Counting the vibrational levels of ²⁴Mg–⁴He

Let ρ = r/(5 Å) > 0 be the scaled separation in ²⁴Mg–⁴He, and u = 1/ρ. Without rotation, in cm⁻¹,

H = −B d²/dρ² + V, B = 0.1966, V = −2.15u⁶ − 22.34u⁸ + 20.31u¹⁰.

B belongs to the reduced mass 3.43 daltons. V was fitted to counterpoise-corrected CCSD(T) energies in a diffuse triple-zeta basis from 4.5 to 9.4 Å (rms error 1% of the depth), so its coefficients are not the true long-range constants. The rounded numbers define H, whose continuum starts at 0.

Bound the number N of negative eigenvalues, and the scattering length of this model. All claims are about this model, not about experiment.

Bounds on the scattering length, and figures marked "at least" or "at most", are rounded outwards (lower ones down, upper ones up).

The substitution ψ(ρ) = ρφ(u) turns ⟨H⟩/B into ∫(φ′² + qφ²)du, where bound states have φ(0) = 0, and

q = V/(Bu⁴) ≈ −10.94u² − 113.6u⁴ + 103.3u⁶.

The long tail is now a finite well, since q ≥ 0 beyond u ≈ 1.09041. Bargmann's bound is the integral of u|q| over that well, about 3.865 + 31.833 − 25.807 = 9.891, so N ≤ 9.

The curve Au¹⁰ − Cu⁶ is solvable at zero energy, by u·exp(−√(A/B)u⁴/4) times Laguerre polynomials, and gains a level each time C/√(AB) passes 5, 13, 21, …. It lies under V for A = 7.6 and C = 11.97, as 9.82 − 22.34u² + 12.71u⁴ ≥ 0. Then C/√(AB) = 9.79, so N ≤ 1.

By Sturm's oscillation theorem, N is the number of nodes of the solution of φ″ = qφ that decays into the repulsive wall; it need not vanish at u = 0. Enclose q between staircases and integrate from a point beyond which q ≥ 0. The higher staircase, started with φ = 0, raises H and can only lose nodes. The lower one, started with φ′ = 0, can only gain them. On 5 steps of 0.22, with the phase 0.22√(−q) of each step in units of π:

u | q at most | phase | nodes so far | q at least | phase | nodes so far
1.1 to 0.88 | 3.5 | – | 0 | −28.7 | 0.38 | 0
0.88 to 0.66 | −17.7 | 0.29 | 0 | −28.7 | 0.38 | 1
0.66 to 0.44 | −5.6 | 0.17 | 0 | −17.8 | 0.30 | 1
0.44 to 0.22 | −0.7 | 0.06 | 0 | −5.7 | 0.17 | 1
0.22 to 0 | 0 | – | 0 | −0.8 | 0.06 | 1

These staircases give 0 ≤ N ≤ 1. Once the two counts agree, no level crosses zero between the staircases, and the scattering length −5φ′(0)/φ(0) Å lies between theirs. Starting from u = 1.6:

steps | N | scattering length (Å) | time
16 | 1 | [5.7, 10.2] | 20 ms
64 | 1 | [7.22, 8.18] | 70 ms
256 | 1 | [7.57, 7.82] | 10 ms

So ²⁴Mg–⁴He has exactly 1 vibrational level in this model. Bargmann's integral is 9.89 times that, and the solvable curve is sharp. The semiclassical count, the integer part of ∫√(−q)du/π + 3/8 = 1.381, is right. Gribakin and Flambaum's estimate of the length is 4.34612(1 − tan 0.8808656π) = 6.05 Å, which is too low by at least 1.5 Å. Some other isotopes, with 256 steps:

pair | B | semiclassical | N | scattering length (Å)
²⁴Mg–³He | 0.2517 | 1.26 | 1 | [9.26, 9.55]
²⁵Mg–³He | 0.2506 | 1.27 | 1 | [9.23, 9.52]
²⁶Mg–³He | 0.2496 | 1.27 | 1 | [9.20, 9.48]

Gaps and ratios use the printed bounds unless stated. Intermediate decimals and uncertified values are each rounded from full precision.